Bose–Bose mixture on the plaquette square lattice at filling 1 + 1

Each site of the infinite plaquette square lattice (disjoint 2×2 plaquettes, joined by link bonds) holds any number of bosons a and b, with n = n_a + n_b. A site has 2 plaquette bonds and 2 link bonds.
H = −Σ_plaquette K_ij − 0.1 Σ_link K_ij + Σ u_i, with K_ij = a_i†a_j + b_i†b_j + h.c. and u = 6n_a(n_a − 1) + 6n_b(n_b − 1) + 6n_a n_b.
Bound e, the lowest energy per site at mean density ⟨n_a⟩ = 1 and ⟨n_b⟩ = 1.

Bounds and percentage ranges are rounded outwards (lower ends down, upper ends up). Gaps and other percentages come from the printed numbers.

Anderson's bound writes H as a sum of overlapping cluster Hamiltonians h, each at least its lowest level. A chemical potential handles the density: replacing u by v = u − 7n shifts e by −14. Each h conserves N = Σ n, so small N can be diagonalized (levels at or near the minimum are rounded down, to certified floors). For the tail of large N, h is bounded by a sum of one-site floors, since ±K_ij ≤ n_i + n_j, and minimizing over the composition gives u ≥ (9/2)n² − 6n.
A plaquette bond has h = −K₁₂ + (5/11)(v₁ + v₂). On |ab, ab⟩, |a², b²⟩, |ab², a⟩, |a²b, b⟩, |a²b², 0⟩ (symmetrized) it is [−80/11, 0, −2, −2, 0; 0, −20/11, −√2, −√2, 0; −2, −√2, −20/11, 0, −√2; −2, −√2, 0, −20/11, −√2; 0, 0, −√2, −√2, 100/11]. For N = 0…4 the lowest levels, with their (N_a, N_b), are 0, −4.182 (1, 0), −7.421 (1, 1), −8.573 (2, 1), −8.611 (2, 2). For whole n the floor is (45/22)n² − (76/11)n ≥ 3n − 128/11 on each end, so h ≥ 3N − 256/11, which is at least −8.2728 from N = 5 on.
A link bond has 0.1 times the h of a plaquette bond.
So e ≥ 14 − 8.611 − 0.8611 ≥ 4.527.

Trial states bound e from above. The best Gutzwiller product of one-site states that was found has probabilities P(0), P(1), … ≈ <0.001, 0.048, 0.903, 0.048, 0.001, <0.001, … with |⟨a⟩| = 0.38 and |⟨b⟩| = 0.38. From its unrounded amplitudes, on-site energy 6.62 and hopping −0.642 give e ≤ 5.978. Products of clusters of 2 sites, holding 1/2 of the plaquette bonds, give 5.673. Those of 3 sites, holding 1/2 of the plaquette bonds and 1/6 of the link bonds, give 5.670. A pair gas starts from n = 2 everywhere, with energy 6. Exciting a bond to the normalized first-order correction to its two sites costs Δ = 12, with matrix element τ = 2√2 and 0.2√2 on plaquette and link bonds. Let ψ be the square root of a distribution that excites disjoint bonds with weight y² each, y = 0.21 and 0.02. As ψ ≥ 0 and no off-diagonal element of H is positive, other hops can be dropped, and a bond that is excited with probability w adds at most w(Δ − 2τ/y). The monomer–dimer recursion gives w ≥ 0.03896 and 0.0003397. With 1 and 1 bonds per site that adds at most −0.587, so e ≤ 5.413.

In the table, a cluster's bonds first have equal weights within a class, each with its share of its ends. Then each u, n_a, n_b and bond gets its own weight. The chemical potential is optimized for every entry. Sectors up to the listed N are certified one by one, on symmetric states, which hold the lowest level by Perron–Frobenius. Gaps from the reweighted bounds to 5.413 are relative to T = 1.06, the size of the retained hopping energy in the pair gas.
clusters | sites | N ≤ | states in the largest sector | e ≥ (equal) | e ≥ (reweighted) | gap | seconds
bonds | 2, 2 | 18 | 50 | 4.527 | 4.527 | 84% | 3
pairs of adjacent bonds of one class | 3, 3 | 9 | 162 | 4.920 | 5.004 | 39% | 3
4-rings | 4, 4, 4 | 12 | 1776 | 4.999 | 5.127 | 27% | 11

Once averaged over the lattice's symmetries, a state has the same ⟨n⟩, ⟨u⟩ and ⟨K⟩ throughout each class, and reweighting exploits that. The optimum of the equally weighted 4-rings has these uncertified averages:
part | averages | its best share of the class's u or K
α: 4 sites of degree 2 | ⟨n⟩ = 2.00, ⟨u⟩ = 6.97 | 0.84
4 plaquette bonds α–α | ⟨K⟩ = 1.67 | 0.92
β: 4 sites of degree 2 | ⟨n⟩ = 2.00, ⟨u⟩ = 7.09 | 0.14
2 plaquette bonds β–β | ⟨K⟩ = 2.30 | 0.08
2 link bonds β–β | ⟨K⟩ = 0.43 | 0.75
γ: 4 sites of degree 2 | ⟨n⟩ = 1.94, ⟨u⟩ = 6.57 | 0.02
4 link bonds γ–γ | ⟨K⟩ = 1.73 | 0.25
After reweighting, ⟨u⟩ = 6.97 on sites, ⟨K⟩ = 1.67 on plaquette bonds and ⟨K⟩ = 1.67 on link bonds. Leaving the weights of n, of u or of the bonds unoptimized gives 5.104, 5.045 or 5.000. With all weights free, also making equivalent sites agree on every P(n) up to n = 5 adds nothing visible. Thus 5.127 ≤ e ≤ 5.413, and the Gutzwiller bound is too high by 53% to 81% of T.

With the hopping scaled by s, using reweighted pairs of adjacent bonds of one class:
s | e ≥ | Gutzwiller e ≤
1/4 | 5.946 | 6.001
1/2 | 5.770 | 6.001
3/4 | 5.458 | 6.001
5/4 | 4.418 | 5.633
3/2 | 3.724 | 5.067
2 | 2.108 | 3.623
As e is concave in s, the true hopping energy at s = 1 is at least (2.108 − 5.413)/1 = −3.305 and at most (5.413 − 5.77)/0.5 = −0.714.